A lower bound from overlapping impurity models for a C₁₂H₁₂ hydrocarbon with one pentagon in the Hubbard model

The molecule is C₁₂H₁₂, with the SMILES C=CC(=C)C(=C)C1=CC=CC1=C. Its 12 carbons, numbered in that order, have one π orbital each, and the 12 bonds are 1–2–3–4, 5–6, 7–8–9–10–11–12, 3–5, 5–7 and 7–11. The Hamiltonian is H = −t Σ hᵢⱼ + U Σ nᵢ↑nᵢ↓, where hᵢⱼ = Σσ (c†ᵢσ cⱼσ + h.c.) hops along a bond. Here t = 1 and U = 4, so energies are in units of t.

We bound E₀, the lowest energy of this finite lattice model with 12 π electrons, by writing H as small impurity models plus free electrons.

Bounds are rounded outwards (lower ones down, upper ones up). Gaps and their percentages come from the printed numbers.

The Hückel levels are −2.334, −1.875, −1.169, −1, −0.618, −0.403, 0.225, 0.541, 1, 1.618, 1.781 and 2.234, so 12 free electrons close a shell below a gap of 0.628. The best determinant found, which breaks spin symmetry with |n↑ − n↓| up to 0.88, gives −5.231 and a Lanczos vector of spin 0 over 853,776 determinants gives E₀ ≤ −6.698. The difference, 1.467, serves as the correlation energy.

Let P be the spin-summed density matrix of free electrons at a temperature τ. For τ = 0.7, the best of seven tried for single atoms, the chemical potential is −0.01 and the occupations, each rounded from its full value, are 1.93, 1.87, 1.68, 1.61, 1.41, 1.27, 0.83, 0.62, 0.38, 0.18, 0.14 and 0.08. In P, atom i is tied to just one other orbital, its bath fᵢ ∝ Σ Pᵢⱼcⱼ over j ≠ i. Since 4n↑n↓ = 2(n − 1)² + 2(n − 1), we take from H, for each atom, the two-orbital piece 2(nᵢ − 1)² − vΣσ(c†ᵢσfᵢσ + h.c.) + a(nᵢ − 1) + b(Σσ f†ᵢσfᵢσ − 1), with fᵢ normalized. What remains has no interaction, and the lowest energies of all the parts add up to a lower bound, although the fᵢ overlap. A piece's lowest energy is taken over all electron numbers. Below, fᵢ is row i of 100P, rounded and without its smallest entries; v, a and b are tuned; and the slack is the piece's mean in the trial state less its bound.

atom | fᵢ ∝ | v | a | b | energy ≥ | slack
1 | 56c₂ − 7c₄ − 5c₅ | 0.39 | 0.17 | 0.14 | −0.2683 | 0.034
2 | 56c₁ + 44c₃ − 5c₆ − 4c₇ | 0.65 | 0.03 | 0.03 | −0.6402 | 0.086
3 | 51c₄ + 44c₂ + 40c₅ − 4c₈ − 3c₁₁ | 0.72 | 0.04 | 0.03 | −0.7532 | 0.140
4 | 51c₃ − 7c₁ − 6c₆ − 4c₇ | 0.35 | 0.18 | 0.11 | −0.2209 | 0.056
5 | 51c₆ + 42c₇ + 40c₃ − 5c₁ − 4c₉ − 4c₁₀ − 4c₁₂ | 0.72 | −0.03 | 0 | −0.7533 | 0.139
6 | 51c₅ − 6c₄ − 5c₂ − 5c₈ − 4c₁₁ | 0.35 | 0.18 | 0.16 | −0.2207 | 0.065
7 | 46c₈ + 42c₅ + 41c₁₁ − 5c₁₀ − 4c₂ − 4c₄ − 4c₉ | 0.63 | 0.17 | 0.18 | −0.6087 | 0.163
8 | 50c₉ + 46c₇ − 5c₆ − 5c₁₁ − 5c₁₂ − 4c₃ − 4c₁₀ | 0.59 | 0.13 | 0.16 | −0.5469 | 0.144
9 | 50c₈ + 50c₁₀ − 6c₁₂ − 4c₅ − 4c₇ − 4c₁₁ | 0.59 | 0.11 | 0.13 | −0.5468 | 0.118
10 | 50c₉ + 45c₁₁ − 5c₇ − 4c₅ − 4c₈ | 0.55 | 0.21 | 0.23 | −0.4867 | 0.120
11 | 51c₁₂ + 45c₁₀ + 41c₇ − 5c₈ − 4c₆ − 4c₉ − 3c₃ | 0.77 | 0.16 | 0.19 | −0.8363 | 0.157
12 | 51c₁₁ − 6c₉ − 5c₈ − 4c₅ | 0.4 | 0.12 | 0.03 | −0.2811 | 0.051

The 12 pieces add up to at least −6.1631. H's one-body matrix less theirs has eigenvalues e = −1.091, −0.591, −0.286, −0.199, −0.189, −0.187, −0.185, −0.184, −0.180, −0.124, −0.045 and 0.399, and the remainder is Σ e(n − 1) over those orbitals. With 12 electrons Σ e(n − 1) is at least −2.225, so E₀ ≥ −2.225 − 6.1631 = −8.3881. The 12 pieces' slacks add up to 1.273, which is 75% of the 1.6901 between this and the upper bound. The pieces take so much hopping that the gap at the Fermi level shrinks from 0.628 to almost nothing in the remainder.

With P unrounded, τ sets how far the baths reach. A piece can also be a bond with its baths (orthogonalized to it and each other), any one-body terms and tuned shares of U. Each bound is found and verified in about 0.6 s for atoms and 2.1 s for bonds, and gaps are shares of the correlation energy.

τ | neighbours' share of Σ Pᵢⱼ², i ≠ j | E₀ ≥ from 12 atoms | gap | E₀ ≥ from 12 bonds | gap
0.1 | 85% | −9.409 | 185% | −7.619 | 63%
0.2 | 89% | −9.044 | 160% | −7.604 | 62%
0.3 | 93% | −8.737 | 139% | −7.541 | 57%
0.5 | 97% | −8.452 | 120% | −7.371 | 46%
0.7 | 98% | −8.385 | 115% | −7.258 | 38%
1 | 99% | −8.401 | 116% | −7.196 | 34%
2 | 99.9% | −8.504 | 123% | −7.220 | 36%

Without baths, the bounds and gaps are −14.645 (542%) for atoms, −11.431 (323%) for bonds, −8.801 (143%) for triples and −7.353 (45%) for connected sets of four. At best, −7.196 ≤ E₀ ≤ −6.698. At other U, the best of those temperatures give:

U | best determinant | E₀ ≤ | τ | E₀ ≥ from atoms | gap | τ | E₀ ≥ from bonds | gap
0.5 | −13.283 | −13.346 | 0.1 | −13.456 | 175% | 0.1 | −13.372 | 41%
1 | −11.771 | −12.027 | 0.2 | −12.406 | 148% | 0.1 | −12.115 | 34%
2 | −8.851 | −9.784 | 0.3 | −10.761 | 105% | 0.7 | −10.089 | 33%
8 | −2.718 | −3.830 | 2 | −5.409 | 142% | 2 | −4.253 | 38%